Moment hierarchy for the spin-1/2 Heisenberg model on the stacked star lattice, J = (1, 1, 1)

Spins 1/2 sit on the infinite stacked star lattice (identical layers directly above each other). Its 3D cell has six sites (A1 to A6), and A6(0,−1,0) is A6 shifted by (0,−1,0) cells. Each cell's 15 bonds form three symmetry classes:
class 1, J₁ = 1: A1–A2, A1–A3, A2–A3, A4–A5, A4–A6, A5–A6 (in a layer, making triangles)
class 2, J₂ = 1: A1–A6(0,−1,0), A2–A4, A3–A5(−1,0,0) (in a layer, making dimers)
class 3, J₃ = 1: A1–A1(0,0,1), A2–A2(0,0,1), A3–A3(0,0,1), A4–A4(0,0,1), A5–A5(0,0,1), A6–A6(0,0,1) (between layers, making chains)
H = Σ J Sᵢ·Sⱼ counts each bond once, with ħ = 1. Bound the ground-state energy per site, e.

Bounds and proved ranges are rounded outwards (lower ends down, upper ends up), and a tiny safety margin can shift even round values. Gaps and percentages come from the printed numbers.

Let c₁, c₂, c₃ be the means of ⟨S·S⟩ over each class. Then e = c₁ + 0.5 c₂ + c₃. Adding angular momenta shows 2c₁ + c₂ + 2c₃ ≥ −7/4 on a five-arm star (A1, A2, A3, A1(0,0,1), A1(0,0,−1), A6(0,−1,0)). Multiplying by 0.5 gives e ≥ −0.8750.

Any state bounds e from above. These repeat a unit along the given cell vectors, perhaps with commuting or disjoint gates on top, so that interval arithmetic can evaluate them on the infinite lattice.
optimized unit | repeated by | e ≤
twelve unentangled spins | (1,0,0) (0,1,0) (0,0,2) | −0.5 + 10⁻⁶
twelve spins with 30 commuting gates exp(−iθSᶻSᶻ), one a bond, in local axes | (1,0,0) (0,1,0) (0,0,2) | −0.6376
two 12-site clusters | (1,0,0) (0,1,2) (0,0,4) | −0.6034
two 12-site clusters joined by six 4-site gates | (1,0,0) (0,1,2) (0,0,4) | −0.6601

The matrix ⟨P†Q⟩ over any list of operators is positive semidefinite in every state. A ground state averaged over symmetries keeps its energy, so entries can be equated under translations and 24 point operations, and many vanish or coincide by spin symmetries and time reversal. Optimizing over the remaining entries, or moments, is a semidefinite program, whose dual certificate is verified in interval arithmetic. The list is centred on A1, with 1 included, and reach is the sum of an operator's sites' distances from the centre, in bonds. For example, with A1, A2, A6(0,−1,0) as sites 0 to 2, the matrix's real part, summed over components, includes
P \ Q | S₀ | S₁ | S₂ | iS₀×S₁ | iS₀×S₂
S₀ | 3/4 | c₁ | c₂ | −c₁ | −c₂
S₁ | c₁ | 3/4 | ⟨S₁·S₂⟩ | c₁ | 0
S₂ | c₂ | ⟨S₁·S₂⟩ | 3/4 | 0 | c₂
iS₀×S₁ | −c₁ | c₁ | 0 | 3/8 − (1/2)c₁ | (1/2)⟨S₁·S₂⟩
iS₀×S₂ | −c₂ | 0 | c₂ | (1/2)⟨S₁·S₂⟩ | 3/8 − (1/2)c₂

rung | operators added (how many) | moments | e ≥ | relative gap to −0.6601 | uncertified c₁, c₂, c₃ | seconds
1 | Sᵢ to reach 1 (6) | 7 | −1.5001 | 127% | −0.375, −0.750, −0.750 | <0.1
2 | Sᵢ to reach 4 (76) | 108 | −1.5001 | 127% | −0.375, −0.750, −0.750 | <0.1
3 | Sᵢ·Sⱼ on bonds to reach 4 (27) | 159 | −1.0107 | 53% | −0.242, −0.515, −0.511 | 0.1
4 | Sᵢ×Sⱼ on bonds to reach 6 (69) | 455 | −0.7330 | 11% | −0.202, −0.352, −0.355 | 0.5
5 | rank-2 SᵢSⱼ on bonds to reach 4 (27) | 455 | −0.7330 | 11% | −0.202, −0.352, −0.355 | 0.5
6 | products of spins two steps apart to reach 3 (81) | 978 | −0.7242 | 9.7% | −0.199, −0.347, −0.352 | 1
7 | three-spin products to reach 2 (40) | 1336 | −0.7182 | 8.8% | −0.182, −0.358, −0.357 | 2
8 | Sᵢ to reach 5 (132); Sᵢ·Sⱼ on bonds to reach 8 (141); Sᵢ×Sⱼ on bonds to reach 8 (141); rank-2 SᵢSⱼ on bonds to reach 8 (141); three-spin products to reach 4 (160) | 4344 | −0.7086 | 7.3% | −0.175, −0.358, −0.354 | 53
Rank 2 is the symmetric traceless part of the tensor product, and pairs two steps apart get all three products. Three-spin products live on connected triples, as Sᵢ(Sⱼ·Sₖ) and Sᵢ·(Sⱼ×Sₖ). The levels of a two-arm star require 2c₃ ≥ −1, but rungs 1, 2 and 3 have −1.500, −1.500 and −1.022. Rung 4 has −0.710.

Starting from rung 7's −0.7182, each group of operators is either dropped or extended by one shell, and the extensions' gains were used to choose rung 8:
operators | e ≥ if dropped | next reach (how many) | moments | e ≥ if extended
Sᵢ | −0.7375 | 5 (132) | 1846 | −0.7170
Sᵢ·Sⱼ on bonds | −0.7183 | 5 (63) | 1528 | −0.7181
Sᵢ×Sⱼ on bonds | −0.7364 | 7 (131) | 1999 | −0.7145
rank-2 SᵢSⱼ on bonds | −0.7182 | 5 (63) | 1528 | −0.7182
products of spins two steps apart | −0.7240 | 4 (252) | 2402 | −0.7166
three-spin products | −0.7242 | 3 (112) | 1594 | −0.7138
Dropping Sᵢ costs most, 0.0193 or 33% of that rung's gap. Of the extensions that were run, that of three-spin products gains most, 0.0044 or 7.6% of that rung's gap. Adding Sᵢ·Sⱼ on bonds gained 0.4894 at first, but only 0.0001 of that is lost by dropping them now.

Rung 8 raises the −0.8750 worked out above to −0.7086, with a separate certificate that isn't printed. So −0.7086 ≤ e ≤ −0.6601, which is 0.1601 to 0.2086 below the unentangled state's −0.5. Diagonalizing 18 sites with periods (1,0,0) (0,1,0) (0,0,3) gives an uncertified −0.6223, which the upper bound rules out for the infinite lattice. Minimizing and maximizing a mean under rung 7 and e ≤ −0.6601 bounds it too.
symmetry-averaged mean | rung 8, uncertified | best trial state | proved range
c₁ | −0.175 | −0.155 | −0.242 to −0.070
c₂ | −0.358 | −0.330 | −0.566 to −0.113
c₃ | −0.354 | −0.340 | −0.441 to −0.212
S·S on A1–A2(0,0,1) (2 steps) | 0.111 | not run | 0.031 to 0.141
S·S on A1–A6(0,−1,1) (2 steps) | 0.210 | not run | ≥ 0.054
S·S on A1–A4(0,0,1) (3 steps) | −0.095 | not run | −0.180 to 0.054
S·S on A1–A2(0,0,2) (3 steps) | −0.091 | not run | not run
S·S on A1–A4(0,0,2) (4 steps) | 0.087 | not run | not run

At other values of J₂, rung 7 and a state with commuting gates, its repeating unit and angles chosen afresh for each row, give these bounds, beside the rung's uncertified means:
J₂ | e ≥ | e ≤ | relative gap | c₁ | c₂ | c₃ | S·S on A1–A2(0,0,1)
0.25 | −0.6185 | −0.5384 | 15% | −0.20 | −0.16 | −0.40 | 0.12
0.5 | −0.6433 | −0.5666 | 14% | −0.19 | −0.24 | −0.39 | 0.12
0.75 | −0.6770 | −0.5996 | 13% | −0.19 | −0.30 | −0.38 | 0.12
1.25 | −0.7662 | −0.6808 | 13% | −0.17 | −0.41 | −0.34 | 0.11
1.5 | −0.8202 | −0.7293 | 12% | −0.16 | −0.46 | −0.31 | 0.10
2 | −0.9443 | −0.8424 | 12% | −0.14 | −0.54 | −0.27 | 0.09